Ten spin-½ electrons on Haldane's sphere at 2l = 9 with V₁ repulsion, total spin 0

N = 10 spin-½ electrons share the 10 orbitals of one Landau level on a sphere, a finite shell with l = 9/2. That is the value 2l = N − 1 of the ferromagnetic ν = 1 state. With n_m the number of pairs of angular momentum 2l − m (spin triplets for odd m, singlets otherwise), and Haldane's pseudopotentials V_m as coefficients,
H = n₁.
Bound the lowest energy E with total spin S = 0.

After allowing for any numerical error, bounds are rounded outwards (lower ones down, upper ones up), and the certificate's constant down. Gaps come from the printed numbers, and the shares of the excess are rounded to sum to 100%.

The 10 numbers n_m ≥ 0 sum to 45, of which S(S + 1)/2 + 3N(N − 2)/8 = 30 are triplets. Spread evenly over the pair states they give 11.33, the mean energy of all 19,404 states with S = S_z = 0. The best S = 0 vector in 3,656 occupation states (0.2 s) gives E ≤ 5.63. Gaps to the upper bound are given as shares of the 5.70 gained below that mean.

Minimizing ⟨H⟩ over mean n_m, under conditions that every state obeys, bounds E from below. The rank-k density multipole has the square G_k = 10 + 2 Σ R_k(m) n_m ≥ 0, where the 6j symbol in R_k(m) = 10(−1)^m{9/2 9/2 9−m; 9/2 9/2 k} makes it a polynomial in x = (9 − m)(10 − m)/49.5 − 1: R₁ = x, R₂ = (99 x² + 2 x − 33)/64. The spin density gives G′_k = 30 + 2 (Σ_triplet − 3 Σ_singlet) R_k n_m ≥ 0.
The G_k with k ≤ 8 leave the bound at the trivial 0.
Each row gives the bound, and the multipole that its minimum violates most (relative to its constant term), both from unrounded n_m.
conditions | E ≥ | gap | worst multipole | time
G_k, k ≤ 8 | 0.00 | 99% | G′₁ = −45 | 1 ms
all G_k, G′_k | 2.44 | 56% | all ≥ 0 | 4 ms

A rounded certificate for the full linear program subtracts
0.4271 G₁ + 0.2121 G₂ + 0.0217 G₅ + 0.1341 G₆ + 0.1325 G₇ + 0.1347 G′₁ + 0.0565 G′₂ + 0.7153 (triplets − 30)
from H, leaving the constant 6.4480 and pair energies ≥ −0.0893. So E ≥ −45·0.0893 + 6.4480 ≥ 2.42. The best trial state's excess of 3.21 over that sits, by unrounded values, in G₂ (22%), G′₂ (21%), G′₁ (20%), G₇ (12%), G₆ (11%) and n₆ (9%), with the other 5% in smaller terms. The unrounded certificate, which isn't printed, proves the stronger 2.44.

For cubic O, O†O + OO† has no three-body part, so it constrains the n_m too. Its positivity for O = a†a†a† (T1: 22 blocks up to 3×3, 30 ms) gives 4.26 (gap 24%). Adding O = a†a†a (T2: 27 blocks up to 10×10, 0.1 s) gives 4.85 (gap 14%). In all, 4.85 ≤ E ≤ 5.63, with the lower bound from the run with T2, whose own certificate isn't printed.

The mean n_m at each optimum, and the structure factor from all the unrounded n_m (uncertified):
m | x | spread evenly | linear program | + T1, T2 | best trial
0 | 0.82 | 5.18 | 6.66 | 5.69 | 5.59
1 | 0.45 | 11.33 | 2.44 | 4.86 | 5.62
2 | 0.13 | 4.09 | 2.20 | 4.05 | 3.92
3 | −0.15 | 8.67 | 19.99 | 15.65 | 14.52
4 | −0.39 | 3.00 | 4.68 | 3.14 | 3.22
5 | −0.60 | 6.00 | 4.38 | 5.24 | 5.46
6 | −0.76 | 1.91 | 0 | 1.22 | 1.45
7 | −0.88 | 3.33 | 1.78 | 3.10 | 3.34
8 | −0.96 | 0.82 | 1.45 | 0.90 | 0.82
9 | −1.00 | 0.67 | 1.41 | 1.15 | 1.05
G_k/10 for k = 1, …, 9, linear program: 0, 0, 1.93, 2.68, 0, 0, 0, 0.59, 0.65.
+ T1, T2: 0.00, 0.24, 1.38, 1.93, 0.55, 0.22, 0.20, 0.59, 0.51.
Best trial: 0.01, 0.34, 1.31, 1.71, 0.59, 0.26, 0.28, 0.59, 0.51.

The same conditions, spin by spin:
S | E ≥ | E ≤
0 | 4.85 | 5.63
1 | 5.51 | 6.20
2 | 7.15 | 8.83
3 | 9.61 | 11.75
4 | 12.89 | 14.47
5 | 17.00 | 17.01
The ground state must have S = 0 or 1. A Zeeman term −B S_z forces S = 5 when B > 4.12, and can't when 0 ≤ B < 2.72.